Quantum free energy of a tilted quartic well at T = 1/4

With ħ and Boltzmann's constant 1, H = p²/2 + V on the whole line, and V = 4x⁴ + (1/2)x. Bound F = −T ln Z, where Z = tr e^(−H/T).

Bounds are rounded outwards (lower ones down, upper ones up), and the gaps between them come from the printed numbers, unless stated otherwise.

Take a Gaussian state centred at −1/15 with variances 1/6 in x and 3/2 in p. By Wick, ⟨x⁴⟩ ≈ 0.0878, so ⟨H⟩ ≈ 0.7500 + 0.3512 − 0.0333 ≈ 1.0679. The variances' product is (n + ½)² = 1/4, and that Bose occupation n gives the entropy S = (n + 1)ln(n + 1) − n ln n = 0. Any state has ⟨H⟩ − TS ≥ F (Gibbs–Bogoliubov), so F ≤ 1.0679.

Oscillator states |n⟩ of frequency 44/15 about −1/15 have ⟨H⟩ ≈ 0.697314n² + 2.20034n + 1.06692, whose lowest values are 1.067, 3.965, 8.257, 13.944, 21.025. By Peierls's inequality their Boltzmann factors sum to at most Z, so all those with n ≤ 39 together give F ≤ 1.0670.

From below, V = 2x² + (1/2)x − 1/4 + P with P = 4(x² − 1/4)² ≥ 0. Dropping P lowers every level, and leaves a harmonic well with floor −9/32 at −1/8 and ω² = 4. The floor plus T ln(2 sinh(ω/2T)), about −0.2813 + 0.9999, gives F ≥ 0.7186.

Golden–Thompson, tr e^(A+B) ≤ tr e^A e^B, puts F above its classical value: Z ≤ √(T/2π) ∫e^(−V/T). The first factor is 0.1995, and interval arithmetic puts the integral at most 1.0694, so F ≥ 0.3862. Keeping ω²(x + 1/9)²/2 with the kinetic energy, for ω = 7/3, Mehler's kernel gives Z ≤ √(ω/(2π sinh(ω/T))) ∫exp((κ(x + 1/9)² − V)/T) with κ = ω²/2 − Tω tanh(ω/2T) ≈ 2.139. The first factor is 0.008104, and with κ unrounded the integral is at most 3.364, so F ≥ 0.9005.

Jensen's inequality for paths about their centroid (Feynman–Hibbs) smears V with variance 1/(12T) = 1/3 into 4x⁴ + 8x² + (1/2)x + 4/3. The same formula then bounds Z from below, with an integral of at least 0.0015415, so F ≤ 2.0218. Binding paths to their centroid with frequency ω = 20/7 (Feynman–Kleinert) cuts the variance to v = (T/ω²)(u coth u − 1) ≈ 0.144379, where u = ω/2T, and adds T ln(sinh u/u) − ω²v/2 ≈ 0.23024. The potential is then about 4x⁴ + 3.465x² + 0.5x + 0.4804. Unrounded, it gives an integral of at least 0.07047, so F ≤ 1.0662.

Another split, picked for its gap in a larger basis, is V = (16/3)x² + (1/2)x − 16/9 + P with P = 4(x² − 2/3)². Now keep P, and let Π project on the harmonic well's lowest states. The levels of ΠHΠ bound F from above. Replacing P by the smaller PΠ(ΠPΠ)⁻¹ΠP (Bazley–Fox) bounds it from below, and changes only finitely many harmonic levels, so the rest sum exactly. Gaps are relative to the estimated mean energy above V's minimum, Δ ≈ 1.16.
states | F ≥ | F ≤ | gap/Δ | time
2 | 1.040 | 1.082 | 3.6% | <0.01 s
4 | 1.040 | 1.062 | 1.9% | <0.01 s
6 | 1.04359 | 1.04452 | 0.080% | <0.01 s
8 | 1.04389 | 1.04408 | 0.016% | <0.01 s
12 | 1.0439055 | 1.0439111 | 0.00048% | <0.01 s
16 | 1.0439072 | 1.0439077 | 4.3×10⁻⁵% | <0.01 s
With 8 states the first levels lie in [1.0438, 1.0441], [3.7974, 3.7980], [7.44, 7.48], [11.63, 11.70], [16.08, 16.44]. With the first split, 12 states would leave an unrounded gap of 0.016% of Δ.

These are the bounds on F over a range of temperatures, with each simple method's parameters chosen anew.
T | harmonic: F ≥ | classical: F ≥ | Mehler: F ≥ | 16 states | Gaussian: F ≤ | Peierls: F ≤ | Hibbs: F ≤ | Kleinert: F ≤
1 | 0.582 | 0.649 | 0.905 | [0.980, 0.981] | 1.014 | 1.015 | 1.021 | 0.993
1/2 | 0.709 | 0.565 | 0.940 | [1.041, 1.042] | 1.067 | 1.066 | 1.222 | 1.062
1/4 | 0.718 | 0.386 | 0.900 | [1.043, 1.044] | 1.068 | 1.067 | 2.022 | 1.067
1/8 | 0.718 | 0.222 | 0.856 | [1.043, 1.044] | 1.068 | 1.067 | 5.807 | 1.067
1/16 | 0.718 | 0.098 | 0.813 | [1.043, 1.044] | 1.068 | 1.067 | 21.635 | 1.067